A moment hierarchy for spins 3/2 on an elongated pentagonal bipyramid

All 12 sites have spin s = 3/2. H = Σ J Sᵢ·Sⱼ over 25 bonds:
J = 1 on the path 1–2–…–5, the path 6–7–…–10, 1–5, 1–6, 1–11, 2–7, 2–11, 3–8, 3–11, 4–9, 4–11, 5–10, 5–11, 6–10, 6–12, 7–12, 8–12, 9–12, 10–12
It has 1.7×10⁷ states and 20 site symmetries. Enclose its ground-state energy E₀.

Bounds are rounded outwards (lower ones down, upper ones up). Gaps and percentages come from the printed bounds.

Luttinger–Tisza. As a matrix, J + diag(μ) ⪰ 0 for μ = 2.62 on {1…10} and 1.39 on {11,12}. Then H + ½Σ μSᵢ² is a sum of squares, and E₀ ≥ −½Σ μ s(s+1) = −½(10×2.62×3.75 + 2×1.39×3.75) ≥ −54.338. With s² instead, unentangled states have ⟨H⟩ ≥ −32.603.

Or split H into solvable pieces and their symmetry images, and add up the minima. S(A) sums the spins on the sites A:
  0.5 S(1,7)·S(2,6) ≥ −0.5×3×(3 + 1) = −6; likewise S(1,10)·S(5,6), S(2,8)·S(3,7), S(3,9)·S(4,8) and S(4,10)·S(5,9)
  0.25 S(1,2,11)² ≥ 0.25×(1/2)×(3/2) = 0.1875 [10 images]
Pairs in several pieces get their full J: 2×0.5 = 1 on 1–2, 1–6, 1–11 (and pairs equivalent by symmetry). Subtract the squares' s(s+1) terms, 7.5×3.75 = 28.125. So E₀ ≥ −5×6 + 10×0.1875 − 28.125 = −56.25. Luttinger–Tisza's optimum would make 0.5 S(1,7)·S(2,6) ≈ −6.27, below its minimum.

From above, couple spins of sizes a and b to c (a ⊗ b → c), step by step. In a coupled state Sᵢ acts as gᵢS(A) (projection theorem), with g = 1 at first. Joining A to B adds the energy K times the product S(A)·S(B), where K = Σ J gᵢgⱼ over the bonds between them:
  Align S(1,7) to 3: g = 1/2.
  Align S(2,6) to 3: g = 1/2.
  Align S(3,5) to 3: g = 1/2.
  Align S(8,10) to 3: g = 1/2.
  S(8,10) with S₁₂, 3 ⊗ 3/2 → 3/2: product (3.75 − 12 − 3.75)/2 = −6, K = 2×1×(1/2) = 1, energy −6; g scales by (12 − 6)/3.75 = 8/5 and −3/5.
  S(3,5) with S₁₁, 3 ⊗ 3/2 → 3/2: product (3.75 − 12 − 3.75)/2 = −6, K = 2×1×(1/2) = 1, energy −6; g scales by (12 − 6)/3.75 = 8/5 and −3/5.
  S(1,7) with S(2,6), 3 ⊗ 3 → 0: product (0 − 12 − 12)/2 = −12, K = 4×1×(1/2)×(1/2) = 1, energy −12.
  S(3,5,11) with S₉, 3/2 ⊗ 3/2 → 3: product (12 − 3.75 − 3.75)/2 = 2.25, K = 0, energy 0; g scales by 1/2 and 1/2.
  S(3,5,9,11) with S₄, 3 ⊗ 3/2 → 3/2: product (3.75 − 12 − 3.75)/2 = −6, K = 2×1×(2/5) + 1×(1/2) + 1×(−3/10) = 1, energy −6; g scales by (12 − 6)/3.75 = 8/5 and −3/5.
  S(3,4,5,9,11) with S(8,10,12), 3/2 ⊗ 3/2 → 0: product (0 − 3.75 − 3.75)/2 = −3.75, K = 2×1×(16/25)×(4/5) + 2×1×(4/5)×(4/5) + 1×(−3/5)×(4/5) = 1.824, energy −6.84.
So E₀ ≤ −3×6 − 12 − 6.84 = −36.84, with S = 0.

Matrix-product states of spin 0 keeping 10, 30, 100 and 300 multiplets (6 s) certify E₀ ≤ −38.245, −39.549, −40.403 and −40.540. From below, minimize ⟨H⟩ over moments that obey ⟨O†O⟩ ≥ 0 for O in a growing span of operators, and two commutator conditions that any ground state meets. Quadratics are Sᵢ·Sⱼ, Sᵢ×Sⱼ and the symmetric traceless tensors SᵢᵃSⱼᵇ (also with i = j). Gaps are relative to the best trial energy, −40.540:
  the identity and the 12 spins, which is Luttinger–Tisza with the best μ (8 moments, <0.1 s): E₀ ≥ −54.271, gap 34%
  + quadratics on the 25 bonds (83 moments, 0.1 s): E₀ ≥ −42.403, gap 4.6%
  + quadratics on 55 pairs within distance 2 (154 moments, 0.2 s): E₀ ≥ −42.188, gap 4.1%
  + quadratics on all 66 pairs (155 moments, 0.2 s): E₀ ≥ −42.156, gap 4.0%
  + ⟨[H, Sᵢ·Sⱼ×Sₖ]⟩ = 0 (155 moments, 0.1 s): E₀ ≥ −42.139, gap 3.9%
  + ⟨[O†, [H, O]]⟩ ≥ 0 (155 moments, 0.7 s): E₀ ≥ −41.868, gap 3.3%
  + Sᵢ(Sⱼ·Sₖ) and Sᵢ·Sⱼ×Sₖ on connected sites (1203 moments, 4 s): E₀ ≥ −41.122, gap 1.4%
So −3.4269 ≤ E₀/12 ≤ −3.3783. Entanglement gains at least −32.603 + 40.54 = 7.937, and the enclosure's width, 0.582, is 7.3% of that.

The quadratics gain 12.115 in reaching −42.156. That bound falls to −43.181 (8% of the gain lost) without Sᵢ·Sⱼ, falls to −50.220 (67% of the gain lost) without Sᵢ×Sⱼ and falls to −42.187 (under 1% of the gain lost) without the tensors.

Uncertified mean ⟨Sᵢ·Sⱼ⟩ in the last relaxation (trial state in brackets), for 65 of the 66 pairs:
  distance 1: −1.78 (−1.77) on 10 pairs like 1–2, −2.82 (−2.84) on 5 pairs like 1–6, −0.92 (−0.87) on 10 pairs like 1–11
  distance 2: 0.79 (0.73) on 10 pairs like 1–3, 1.43 (1.41) on 10 pairs like 1–7, 0.66 (0.65) on 10 pairs like 1–12
  distance 3: −0.78 (−0.72) on 10 pairs like 1–8
The pieces' gap of 39% arises as the trial state's unrounded correlations give 0.5 S(1,7)·S(2,6) ≈ −4.6 against −6 and 0.25 S(1,2,11)² ≈ 1.06 against 0.1875.

With ⟨H⟩ at most the trial energy, quadratics and commutators certify that in any ground state ⟨Sᵢ·Sⱼ⟩, averaged over the 10 pairs like 1–11, is in [−1.24, −0.54], out of [−3.75, 2.25]. Likewise S(S+1) ≤ 5.1, so the total spin is at most 1.